Delsarte–Yudin bounds for 29 particles on the sphere S³ with the double-Gaussian potential exp(−r²) − 0.5 exp(−3r²)

N = 29 classical particles lie on the unit sphere in ℝ⁴, and r is the chord between two. The energy E sums exp(−r²) − 0.5 exp(−3r²) over all 406 pairs, and E₀ is its minimum. Particles may coincide.

Bounds are rounded outwards (lower ones down, upper ones up). Gaps and the slack on the trial come from the printed bounds, and shares of the slack are rounded so that they add up.

Write exp(−r²) − 0.5 exp(−3r²) as f(t), with t = x·y = 1 − r²/2. The zonal polynomials of S³ are P₁ = t, P₂ = (4t² − 1)/3, P₃ = 2t³ − t, P₄ = (16t⁴ − 12t² + 1)/5, P₅ = (16t⁵ − 16t³ + 3t)/3, … By the addition theorem, each structure factor S_k = 1 + (2/29) Σ_pairs P_k(t) is a sum of squares. For h = Σ c_k P_k,
E = 420.5 c₀ − 14.5 h(1) + Σ_pairs (f − h) + 14.5 Σ_(k≥1) c_k S_k,
so E₀ ≥ 420.5 c₀ − 14.5 h(1) if h ≤ f and c₁, c₂, … ≥ 0. Numerically f = 0.190 + 0.296 P₁ + 0.147 P₂ − 0.000122 P₃ − 0.0491 P₄ − 0.0421 P₅ − 0.0240 P₆ + … The negative P₃ term rules out h = f.

Linear programs find h, and interval arithmetic proves h ≤ f. The dual optimum (uncertified) gives a particle w partners at each contact point t, and its first negative S_k shows the least degree worth trying next.
degree | t (w) with w ≥ 0.01 | f(t) | lower bound | next S_k ≤ −0.002 (k ≤ 20) | seconds
1 | −0.036 (28) | 0.125 | 50.7 | S₂ = −8.3 | 0.05
2 | −1 (2.3), −0.112 (22), 1 (3.7) | 0.018, 0.108, 0.5 | 61.917 | – | 0.04

The best of 300 descents puts the particles on 8 sites, to within r = 0.02: 5 sites holding 4 and 3 sites holding 3. Pairs of sites lie at t = −0.996 (×3), −0.991 (×1), −0.063 (×3), −0.035 (×6), −0.001 (×6), 0.040 (×6), 0.069 (×3). Its S_k start 0.0057, 0.032, 0.32, 11, 0.22, 4.0. Its verified energy gives 61.917 ≤ E₀ ≤ 62.391. Random positions average 77.11, so the correlation energy (the amount that the upper bound saves) is 14.72. Relative to the correlation energy, the gap is 79% at degree 1 and 3.2% at 2.

A short certificate is exactly
h = 0.16441 + 0.2408 P₁ + 0.0947 P₂,
with h ≤ f proved on 9 subintervals. It has h(1) = 0.49991 against f(1) = 0.5, so E₀ ≥ 61.885. Its slack on the trial is 0.506. From unrounded values, the S_k supply 12.6% of that, including S₁ (3.9%) and S₂ (8.7%). The table shares out the rest, assigning the trial's pairs to the nearest local minimum of f − h.
t | P₁, P₂ | f | h | pairs | share of slack
−1 | −1, 1 | 0.01831 | 0.01831 | 52 | 2.8%
−0.112 | −0.112, −0.317 | 0.10754 | 0.10746 | 315 | 83.9%
1 | 1, 1 | 0.50000 | 0.49991 | 39 | 0.7%

The same h gives E₀ ≥ 0.082205N² − 0.249955N for every N.
N | lower | trial's sites × occupancy | upper
27 | 53.178 | 3×4 + 5×3 | 53.645
28 | 57.449 | 4×4 + 4×3 | 57.911
29 | 61.885 | 5×4 + 3×3 | 62.391
30 | 66.485 | 6×4 + 2×3 | 67.011
31 | 71.250 | 7×4 + 1×3 | 71.770

Must particles come close? If all pairs have r ≥ r₀, h ≤ f is only needed there, and degree 20 gives E ≥ 62.017 for r₀ = 0.05, E ≥ 62.311 for r₀ = 0.1 and E ≥ 63.39 for r₀ = 0.2. The last exceeds the upper bound, so every ground state has a pair with r < 0.2.